A sum of squares for eight Majorana fermions with eight couplings

The γᵢ are Hermitian, with γᵢγⱼ + γⱼγᵢ = 2δᵢⱼ, and act on 16 states, of both fermion parities. A string is a Hermitian product such as iγ₁γ₂, and squares to 1. Enclose the lowest eigenvalue E₀ of
  (a) H = −iγ₂γ₄ − 2iγ₄γ₇ + 2iγ₄γ₈ + 2iγ₆γ₇ + 2γ₁γ₂γ₃γ₆ − 3γ₁γ₅γ₆γ₈ + 3γ₂γ₄γ₆γ₇ + 2γ₂γ₄γ₆γ₈
  (b) H = −2iγ₂γ₄ + 2iγ₄γ₇ + 3iγ₄γ₈ − 3iγ₆γ₇ + 3γ₁γ₂γ₃γ₆ + 4γ₁γ₅γ₆γ₈ − 2γ₂γ₄γ₆γ₇ + 2γ₂γ₄γ₆γ₈

Bounds are rounded outwards (lower ones down, upper ones up). Unless stated otherwise, percentages come from the rounded numbers as printed.

(a) Giving each term its own lowest eigenvalue, E₀ ≥ −17. The aim is to write the energy as a constant plus squares A†A, whose means cannot be negative. Take
  A₁ = 10iγ₂γ₄ − 2iγ₄γ₇ − 2γ₂γ₄γ₆γ₇ − γ₂γ₄γ₆γ₈ − γ₄γ₆ + 9γ₂γ₇ − 9iγ₆γ₈ − 6iγ₂γ₄γ₇γ₈
    A₁†A₁ = 308 + 56iγ₆γ₇ − 4iγ₆γ₈ − 12iγ₂γ₆ − 180iγ₄γ₇ + 180γ₂γ₄γ₆γ₈ − 54iγ₂γ₄ + 18γ₄γ₆γ₇γ₈ + 126γ₂γ₄γ₆γ₇ + 90iγ₄γ₈
  A₂ = 3 − 2iγ₂γ₄ + iγ₄γ₈ − 2γ₁γ₂γ₃γ₆ + 9γ₂γ₄γ₆γ₇ + iγ₂γ₆γ₇γ₈ − 3γ₁γ₃γ₄γ₇ + 3γ₂γ₃γ₅γ₈ + 3γ₁γ₂γ₄γ₅γ₇γ₈
    A₂†A₂ = 127 − 12iγ₂γ₄ + 24iγ₄γ₈ + 42γ₁γ₂γ₃γ₆ + 40γ₂γ₄γ₆γ₇ + 36iγ₆γ₇ − 4γ₄γ₆γ₇γ₈ − 2iγ₁γ₂γ₃γ₄γ₆γ₈ − 66γ₁γ₅γ₆γ₈
Let W = 2A₁†A₁ + 7A₂†A₂, and compare it with the energy term by term:
operator | coefficient in W | in 180H
iγ₂γ₄ | 2·(−54) + 7·(−12) = −192 | −180
iγ₄γ₇ | 2·(−180) = −360 | −360
iγ₄γ₈ | 2·90 + 7·24 = 348 | 360
iγ₆γ₇ | 2·56 + 7·36 = 364 | 360
γ₁γ₂γ₃γ₆ | 7·42 = 294 | 360
γ₁γ₅γ₆γ₈ | 7·(−66) = −462 | −540
γ₂γ₄γ₆γ₇ | 2·126 + 7·40 = 532 | 540
γ₂γ₄γ₆γ₈ | 2·180 = 360 | 360
iγ₆γ₈ | 2·(−4) = −8 | 0
iγ₂γ₆ | 2·(−12) = −24 | 0
γ₄γ₆γ₇γ₈ | 2·18 + 7·(−4) = 8 | 0
iγ₁γ₂γ₃γ₄γ₆γ₈ | 7·(−2) = −14 | 0
1 | 2·308 + 7·127 = 1505 | 0
So 180H = W − 1505 + 12iγ₂γ₄ + 12iγ₄γ₈ − 4iγ₆γ₇ + 66γ₁γ₂γ₃γ₆ − 78γ₁γ₅γ₆γ₈ + 8γ₂γ₄γ₆γ₇ + 8iγ₆γ₈ + 24iγ₂γ₆ − 8γ₄γ₆γ₇γ₈ + 14iγ₁γ₂γ₃γ₄γ₆γ₈. As ⟨W⟩ ≥ 0 and no string's mean exceeds 1 in size, E₀ ≥ (−1505 − 12 − 12 − 4 − 66 − 78 − 8 − 8 − 24 − 8 − 14)/180 = −1739/180 ≥ −9.6612.

For an upper bound, start from the uniform mixture with γ₁γ₂γ₃γ₆ = −1, iγ₄γ₇ = γ₁γ₅γ₆γ₈ = 1. With c = cos θ and s = sin θ, U = exp(iθG/2) has U†PU = cP + i·sPG if P anticommutes with G. Apply U in turn for
  G = iγ₁γ₂γ₄γ₅γ₇γ₈, c₁ = 21/29, s₁ = −20/29
  G = γ₁γ₄γ₅γ₆, c₂ = 24/25, s₂ = −7/25
  G = γ₂γ₆γ₇γ₈, c₃ = 24/25, s₃ = 7/25
  G = γ₁γ₂γ₃γ₇, c₄ = 40/41, s₄ = −9/41
Only products of the fixed strings have nonzero means in the starting state, so ⟨iγ₂γ₄⟩ = −s₁c₃s₄ − c₁s₂s₃s₄ = −117261/743125, ⟨iγ₄γ₇⟩ = c₂c₃c₄ = 4608/5125, ⟨iγ₄γ₈⟩ = c₁s₂c₃ − s₁s₃ = −28/18125, ⟨iγ₆γ₇⟩ = s₄ = −9/41, ⟨γ₁γ₂γ₃γ₆⟩ = −c₄ = −40/41, ⟨γ₁γ₅γ₆γ₈⟩ = c₁c₂c₄ = 4032/5945, ⟨γ₂γ₄γ₆γ₇⟩ = s₁c₃ + c₁s₂s₃ = −13029/18125, ⟨γ₂γ₄γ₆γ₈⟩ = −c₂s₃c₄ = −1344/5125. This gives ⟨H⟩ = 117261/743125 − 2·(4608/5125) + 2·(−28/18125) + 2·(−9/41) + 2·(−40/41) − 3·(4032/5945) + 3·(−13029/18125) + 2·(−1344/5125) ≤ −8.7494.

Hence −9.6612 ≤ E₀ ≤ −8.7494, a gap of 10% of the trial energy's depth below the spectrum's mean (at 0). Numerically (uncertified) E₀ ≈ −9.0780, so the lower bound has 64% of the slack. Of the unrounded lower bound's slack in the ground state, in shares rounded to add up, the squares in turn hold 7%, 5%, and the leftover terms 88%.

(b) Term by term, E₀ ≥ −21. Take
  A₁ = 3iγ₂γ₄ + 6γ₂γ₄γ₆γ₇ + 2iγ₁γ₅γ₇γ₈ − 6γ₁γ₃γ₄γ₇
    A₁†A₁ = 85 − 36iγ₆γ₇ + 24iγ₁γ₂γ₄γ₅γ₆γ₈ + 72γ₁γ₂γ₃γ₆
  A₂ = 4γ₂γ₄γ₆γ₇ + 2γ₂γ₄γ₆γ₈ + γ₄γ₆ + 3γ₇γ₈ + 3iγ₂γ₆
    A₂†A₂ = 39 + 24γ₂γ₄γ₆γ₈ + 24iγ₄γ₇ − 12γ₂γ₄γ₆γ₇ + 12iγ₄γ₈ − 6γ₄γ₆γ₇γ₈ − 6iγ₂γ₄
  A₃ = 8 − 2iγ₂γ₄ + 3iγ₄γ₈ − 2iγ₆γ₇ + 6γ₁γ₅γ₆γ₈ − γ₂γ₄γ₆γ₇
    A₃² = 118 − 36iγ₂γ₄ + 48iγ₄γ₈ − 36iγ₆γ₇ + 96γ₁γ₅γ₆γ₈ − 24γ₂γ₄γ₆γ₇ − 24iγ₁γ₂γ₄γ₅γ₆γ₈ + 12γ₄γ₆γ₇γ₈
Let W = A₁†A₁ + 2A₂†A₂ + A₃²:
operator | in W | in 24H
iγ₂γ₄ | 2·(−6) − 36 = −48 | −48
iγ₄γ₇ | 2·24 = 48 | 48
iγ₄γ₈ | 2·12 + 48 = 72 | 72
iγ₆γ₇ | −36 − 36 = −72 | −72
γ₁γ₂γ₃γ₆ | 72 | 72
γ₁γ₅γ₆γ₈ | 96 | 96
γ₂γ₄γ₆γ₇ | 2·(−12) − 24 = −48 | −48
γ₂γ₄γ₆γ₈ | 2·24 = 48 | 48
iγ₁γ₂γ₄γ₅γ₆γ₈ | 24 − 24 = 0 | 0
γ₄γ₆γ₇γ₈ | 2·(−6) + 12 = 0 | 0
1 | 85 + 2·39 + 118 = 281 | 0
So 24H = W − 281. As ⟨W⟩ ≥ 0, E₀ ≥ −281/24 ≥ −11.7084.

For an upper bound, start from the uniform mixture with γ₁γ₂γ₃γ₆ = iγ₄γ₇ = γ₁γ₅γ₆γ₈ = −1. Apply U in turn for
  G = γ₂γ₆γ₇γ₈, c₁ = 21/29, s₁ = −20/29
  G = iγ₇γ₈, c₂ = 15/17, s₂ = 8/17
  G = γ₁γ₅γ₇γ₈, c₃ = 40/41, s₃ = 9/41
  G = iγ₂γ₇, c₄ = 40/41, s₄ = −9/41
Then ⟨iγ₂γ₄⟩ = −c₁c₂c₃s₄ = 113400/828733, ⟨iγ₄γ₇⟩ = −c₁c₂c₃c₄ = −504000/828733, ⟨iγ₄γ₈⟩ = −c₁s₂c₃ = −6720/20213, ⟨iγ₆γ₇⟩ = c₂s₃c₄ = 5400/28577, ⟨γ₁γ₂γ₃γ₆⟩ = −c₃c₄ = −1600/1681, ⟨γ₁γ₅γ₆γ₈⟩ = −c₂c₃ = −600/697, ⟨γ₂γ₄γ₆γ₇⟩ = −s₁s₂c₃ = 6400/20213, ⟨γ₂γ₄γ₆γ₈⟩ = s₁c₂c₃c₄ = −480000/828733. This gives ⟨H⟩ = −2·(113400/828733) + 2·(−504000/828733) + 3·(−6720/20213) − 3·(5400/28577) + 3·(−1600/1681) + 4·(−600/697) − 2·(6400/20213) + 2·(−480000/828733) ≤ −11.1446.

Hence −11.7084 ≤ E₀ ≤ −11.1446, a gap of 5.1% of the trial energy's depth below the spectrum's mean (at 0). Numerically E₀ ≈ −11.3557, so the lower bound has 63% of the slack. The squares hold 32%, 30%, 38%.